Bounding H² instead of H: five Pauli strings on two qubits

Each site has a spin ½ with Pauli matrices X, Y, Z, and a string is a product of these. Enclose the lowest eigenvalue E₀ of
  (a) H = −2Z₁ + Z₂ − 2X₁X₂ − Z₁X₂ + Y₁Z₂
  (b) H = −Z₁ + 2Z₂ + X₁X₂ − Z₁X₂ + Y₁Z₂
  (c) H = 2Z₁ − 2Z₂ + 2X₁X₂ + Z₁X₂ − 2Y₁Z₂

Bounds are rounded outwards (lower ones down, upper ones up). Percentages come from the rounded numbers as printed.

(a) A sum Σ aP of mutually anticommuting strings squares to Σ a², so it is at least −√(Σ a²). Splitting the terms into such groups,
  −2Z₁ + Y₁Z₂ ≥ −√(4 + 1) = −√5
  −2X₁X₂ − Z₁X₂ + Z₂ ≥ −√(4 + 1 + 1) = −√6
and E₀ ≥ −√5 − √6 ≥ −4.6856.

In H², only commuting pairs leave cross terms:
  2(−2Z₁)(Z₂) = −4Z₁Z₂
  2(−2Z₁)(−Z₁X₂) = 4X₂
  2(Z₂)(Y₁Z₂) = 2Y₁
  2(−2X₁X₂)(Y₁Z₂) = −4Z₁Y₂
  2(−Z₁X₂)(Y₁Z₂) = 2X₁Y₂
So H² = 11 − 4Z₁Z₂ + 4X₂ + 2X₁Y₂ − 4Z₁Y₂ + 2Y₁.

Grouping again,
  2Y₁ + 2X₁Y₂ ≤ √(4 + 4) = 2√2
  4X₂ − 4Z₁Z₂ − 4Z₁Y₂ ≤ √(16 + 16 + 16) = 4√3
Thus H² ≤ 11 + 2√2 + 4√3 and E₀ ≥ −4.556.

Squaring once more helps. B = H² − 11 has B² = 56,
so B ≤ 2√14 and E₀ ≥ −4.2993.

For an upper bound, take the state (unnormalized, with Z = 1 on ↑):
  (3 + 2i)|↑↑⟩ + 7|↑↓⟩ + (2 − i)|↓↑⟩ + (1 + 2i)|↓↓⟩ on sites 1 and 2, with ⟨Z₁⟩ = 13/18, ⟨Z₂⟩ = −1/2, ⟨X₁X₂⟩ = ⟨Z₁X₂⟩ = 7/12, ⟨Y₁Z₂⟩ = −7/12
This gives ⟨H⟩ = −2·(13/18) − 1/2 − 2·(7/12) − 7/12 − 7/12 = −77/18 ≤ −4.2777.

Hence −4.2993 ≤ E₀ ≤ −4.2777, a gap of 0.50% of the trial energy's depth below the spectrum's mean (at 0). Numerically (uncertified) E₀ ≈ −4.2992, so the upper bound has over 99% of the slack.

(b) Grouping the terms,
  −Z₁ + Y₁Z₂ ≥ −√(1 + 1) = −√2
  X₁X₂ − Z₁X₂ + 2Z₂ ≥ −√(1 + 1 + 4) = −√6
and E₀ ≥ −√2 − √6 ≥ −3.8638.

The cross terms are
  2(−Z₁)(2Z₂) = −4Z₁Z₂
  2(−Z₁)(−Z₁X₂) = 2X₂
  2(2Z₂)(Y₁Z₂) = 4Y₁
  2(X₁X₂)(Y₁Z₂) = 2Z₁Y₂
  2(−Z₁X₂)(Y₁Z₂) = 2X₁Y₂
So H² = 8 − 4Z₁Z₂ + 2X₂ + 2X₁Y₂ + 2Z₁Y₂ + 4Y₁.

Grouping again,
  4Y₁ − 4Z₁Z₂ + 2Z₁Y₂ ≤ √(16 + 16 + 4) = 6
  2X₂ + 2X₁Y₂ ≤ √(4 + 4) = 2√2
Thus H² ≤ 14 + 2√2 and E₀ ≥ −4.1023.

Squaring once more helps. B = H² − 8 has B² = 44,
so B ≤ 2√11 and E₀ ≥ −3.8254.

For an upper bound, take the state:
  (2 − i)|↑↑⟩ + 7|↑↓⟩ + (−1 − i)|↓↑⟩ + 3i|↓↓⟩ on sites 1 and 2, with ⟨Z₁⟩ = 43/65, ⟨Z₂⟩ = −51/65, ⟨X₁X₂⟩ = −4/13, ⟨Y₁Z₂⟩ = −48/65, ⟨Z₁X₂⟩ = 34/65
This gives ⟨H⟩ = −43/65 + 2·(−51/65) − 4/13 − 34/65 − 48/65 = −19/5 = −3.8.

Hence −3.8254 ≤ E₀ ≤ −3.8, a gap of 0.67% of the trial energy's depth below the spectrum's mean (at 0). Numerically E₀ ≈ −3.8253, so the upper bound has over 99% of the slack.

(c) Grouping the terms,
  2Z₁ − 2Y₁Z₂ ≥ −√(4 + 4) = −2√2
  2X₁X₂ + Z₁X₂ − 2Z₂ ≥ −√(4 + 1 + 4) = −3
and E₀ ≥ −3 − 2√2 ≥ −5.8285.

The cross terms are
  2(2Z₁)(−2Z₂) = −8Z₁Z₂
  2(2Z₁)(Z₁X₂) = 4X₂
  2(−2Z₂)(−2Y₁Z₂) = 8Y₁
  2(2X₁X₂)(−2Y₁Z₂) = −8Z₁Y₂
  2(Z₁X₂)(−2Y₁Z₂) = 4X₁Y₂
So H² = 17 − 8Z₁Z₂ + 4X₂ + 4X₁Y₂ − 8Z₁Y₂ + 8Y₁.

Grouping again,
  8Y₁ − 8Z₁Z₂ − 8Z₁Y₂ ≤ √(64 + 64 + 64) = 8√3
  4X₂ + 4X₁Y₂ ≤ √(16 + 16) = 4√2
Thus H² ≤ 17 + 4√2 + 8√3 and E₀ ≥ −6.0427.

Squaring once more helps. B = H² − 17 has B² = 224,
so B ≤ 4√14 and E₀ ≥ −5.654.

For an upper bound, take the state:
  −3i|↑↑⟩ + (−2 + i)|↑↓⟩ + 7|↓↑⟩ + (2 + 2i)|↓↓⟩ on sites 1 and 2, with ⟨Z₁⟩ = −43/71, ⟨Z₂⟩ = 45/71, ⟨X₁X₂⟩ = −40/71, ⟨Y₁Z₂⟩ = 54/71, ⟨Z₁X₂⟩ = −34/71
This gives ⟨H⟩ = 2·(−43/71) − 2·(45/71) + 2·(−40/71) − 34/71 − 2·(54/71) = −398/71 ≤ −5.6056.

Hence −5.654 ≤ E₀ ≤ −5.6056, a gap of 0.86% of the trial energy's depth below the spectrum's mean (at 0). Numerically E₀ ≈ −5.6539, so the upper bound has over 99% of the slack.